The transverse-field Ising model on a ring of 11 with third-neighbour bonds, at Γ = 3

With Pauli matrices on 11 sites, H = C − Γ Σ Xᵢ and C = Σ J ZᵢZⱼ over 22 bonds:
J = 1 on the path 1–2–…–11, 1–4, 1–9, 1–11, 2–5, 2–10, 3–6, 3–11, 4–7, 5–8, 6–9, 7–10, 8–11
Bound the lowest energy E₀.

Bounds are rounded outwards (lower ones down, upper ones up), and the values g(b) are rounded down before they are summed. Errors come from the printed bounds.

C is least, −14, in 22 configurations, such as {1,3,5,7,9} down, which frustrates 1–9, 2–10, 8–11, 10–11. So −14 − 11×3 = −47 ≤ E₀ ≤ −33, the energy with every X = 1. Give each site half of its bonds' energy, of size at most ½Σ|J|. Xᵢ anticommutes with that, so E₀ ≥ −11×√(3² + 2²) ≥ −39.662.

No off-diagonal element is positive, so E₀ ≥ min Hψ/ψ over configurations, for any ψ > 0 (Barta). Take ψ = r^(C/2) with r = 0.864. If flipping site i raises C by 2bᵢ, then Hψ/ψ = Σ g(bᵢ) with g(b) = −b/2 − 3×0.864ᵇ, which is at least −3.672 at b = 4, −3.24 at 2, −3 at 0, −3.019 at −2, −3.384 at −4. The worst configuration at each value of C:
C | configurations | down spins of the worst | Hψ/ψ
−14 | 22 | {1,3,5,7,9} | 5g(4) + 4g(2) + 2g(0) ≥ −37.32
−10 | 66 | {1,3,5,7} | 5g(4) + 2g(2) + 2g(0) + 2g(−2) ≥ −36.878
−6 | 264 | {1,3,5,8} | 2g(4) + 5g(2) + 2g(0) + g(−2) + g(−4) ≥ −35.947
−2 | 638 | {1,3,5} | 3g(4) + 2g(2) + 2g(0) + 2g(−2) + 2g(−4) ≥ −36.302
2 | 726 | {1,3,6} | g(4) + 2g(2) + 4g(0) + 2g(−2) + 2g(−4) ≥ −34.958
6 | 264 | {1,3} | 2g(4) + 3g(0) + 2g(−2) + 4g(−4) ≥ −35.918
10 | 44 | {1,2} | 2g(2) + 6g(−2) + 3g(−4) ≥ −34.746
14 | 22 | {1} | g(4) + 4g(−2) + 6g(−4) ≥ −36.052
22 | 2 | {} | 11g(−4) ≥ −37.224
So Barta's bound is E₀ ≥ −37.32.

The eigenvector certifies −35.09133 ≤ E₀ ≤ −35.09132. It has mean X ≈ 0.92, and weight ≈ 0.11 on the 22 minima of C. Optimized Barta and Rayleigh bounds, with sizes counted after symmetry, and errors from that upper end relative to the 2.09132 that it gains below −33:
  log ψ ∝ C (1 parameter): −37.300 (106%) and −35.027 (3.1%)
  a weight per bond (2 parameters): −37.035 (93%) and −35.030 (2.9%)
  + ZᵢZⱼ at distance 2 (5 parameters): −35.310 (10%) and −35.0901 (0.058%)
  + any function of each bᵢ (7 parameters): −35.180 (4.2%) and −35.09101 (0.015%)
Minimizing ⟨H⟩ subject only to ⟨O†O⟩ ≥ 0 needs no enumeration. It gives −35.245 (7.3%; 16 moments) with O spanned by 1 and single Paulis, −35.245 (7.3%; 36 moments) with bond ZZ too and −35.1011 (0.47%; 232 moments, 0.8 s) with all bond strings.

The two simple lower bounds at other fields, each retuned, with wC shared out among the sites and the rest bounded by C's minimum:
Γ | w | anticommutation ≥ | r | Barta ≥ | E₀ ≤
0.25 | 0.1 | −16.13 | 0.523 | −14.87 | −14.63
1 | 0.4 | −22.49 | 0.718 | −19.40 | −18.01
10 | 1 | −112.18 | 0.9528 | −111.53 | −110.55